A relativistic kinetic energy with a linear-plus-quartic potential in three dimensions

(a) A particle in three dimensions has H = √(p² + M²) + V with M = 1 and V = r⁴ + 9r (ħ = c = 1). Enclose its lowest energy E₀.
(b) As in (a), with V = 9r⁴ + 9r.

Bounds are rounded outwards (lower ones down, upper ones up), and Kato's constant is rounded down. Gaps and percentages come from the rounded numbers as printed.

(a) As e^(−t|p|) preserves positivity, Barta's |p| ≥ (|p|φ)/φ holds for φ > 0. On the Poisson kernel b(b² + r²)^(−2), and on its integral over b, |p| acts as −∂/∂b. By Cauchy–Schwarz, √(p² + M²) ≥ k|p| + M√(1 − k²) for 0 ≤ k ≤ 1.

Kato's inequality has the constant 2/π > 5/8 here, so |p| ≥ (5/8)/r. With k = 12/13 and U = V + (12/13)((5/8)/r),
  r(U − 9/2) = r⁵ + 9r² − 9r/2 + 15/26 = (351/40)(r − 10/39)² + r⁵ + 9r²/40 ≥ 0
so E₀ ≥ 9/2 + 5/13 = 127/26 > 4.88.

φ = (9/100 + r²)^(−1) gives |p| ≥ (3/5)/(9/100 + r²). With k = 24/25 and U = V + (24/25)((3/5)/(9/100 + r²)),
  (100r² + 9)(U − 117/20) = 100r⁶ + 9r⁴ + 900r³ − 585r² + 81r + 99/20 = r(r − 1/3)²(100r³ + 200r²/3 + 127r/3 + 24862/27) + (1958/81)(r − 9/20)² + 538r/1215 + 11/200 ≥ 0
so E₀ ≥ 117/20 + 7/25 = 613/100 = 6.13.

φ = (81/400 + r²)^(−2) gives |p| ≥ (27/20 − 20r²/9)/(81/400 + r²). With k = 24/25 and U = V + (24/25)((27/20 − 20r²/9)/(81/400 + r²)),
  (400r² + 81)(U − 31/5) = 400r⁶ + 81r⁴ + 3600r³ − 10000r²/3 + 729r + 81/5 = (r − 9/20)²(400r⁴ + 360r³ + 324r² + 38187r/10 + 4483/150) + 8(r − 9/8)² + 489r/800 + 459/20000 ≥ 0
so E₀ ≥ 31/5 + 7/25 = 162/25 = 6.48.

Upper bound. The state ψ = e^(−a²r²/2) has ⟨H⟩ ≤ √(3a²/2 + 1) + 15/(4a⁴) + 18/(√π·a), by concavity of the root. That is least near a = 3.01, and a = 3 gives E₀ ≤ √58/2 + 5/108 + 6/√π < 7.24.

So 6.48 ≤ E₀ ≤ 7.24, a gap of 13% of the height above M + min V (5.93). Numerically (uncertified) E₀ ≈ 6.929. On the same scale the lower bounds 4.88, 6.13 and 6.48 miss it by 35%, 13% and 7.6%, and the upper by 5.2%.

(b) Kato's inequality has the constant 2/π > 5/8 here, so |p| ≥ (5/8)/r. With k = 12/13 and U = V + (12/13)((5/8)/r),
  r(U − 9/2) = 9r⁵ + 9r² − 9r/2 + 15/26 = (351/40)(r − 10/39)² + 9r⁵ + 9r²/40 ≥ 0
so E₀ ≥ 9/2 + 5/13 = 127/26 > 4.88.

φ = (1/16 + r²)^(−1) gives |p| ≥ (1/2)/(1/16 + r²). With k = 24/25 and U = V + (24/25)((1/2)/(1/16 + r²)),
  (16r² + 1)(U − 35/6) = 144r⁶ + 9r⁴ + 144r³ − 280r²/3 + 9r + 277/150 = (r − 1/3)²(144r⁴ + 96r³ + 57r² + 514r/3 + 515/36) + (1/4)(r − 1)² + 29/4050 ≥ 0
so E₀ ≥ 35/6 + 7/25 = 917/150 > 6.11.

φ = (169/900 + r²)^(−2) gives |p| ≥ (13/10 − 30r²/13)/(169/900 + r²). With k = 24/25 and U = V + (24/25)((13/10 − 30r²/13)/(169/900 + r²)),
  (900r² + 169)(U − 191/30) = 8100r⁶ + 1521r⁴ + 8100r³ − 100410r²/13 + 1521r + 1417/30 = r(r − 2/5)²(8100r³ + 6480r² + 5409r + 56952/5) + (169986/325)(r − 3/10)² + 20079r/1625 + 3907/24375 ≥ 0
so E₀ ≥ 191/30 + 7/25 = 997/150 > 6.64.

Upper bound. The state ψ = e^(−a²r²/2) has ⟨H⟩ ≤ √(3a²/2 + 1) + 135/(4a⁴) + 18/(√π·a), by concavity of the root. That is least near a = 3.38, and a = 7/2 gives E₀ ≤ √310/4 + 540/2401 + 36/(7√π) < 7.53.

So 6.64 ≤ E₀ ≤ 7.53, a gap of 14% of the height above M + min V (6.20). Numerically (uncertified) E₀ ≈ 7.203. On the same scale the lower bounds 4.88, 6.11 and 6.64 miss it by 37%, 18% and 9.1%, and the upper by 5.3%.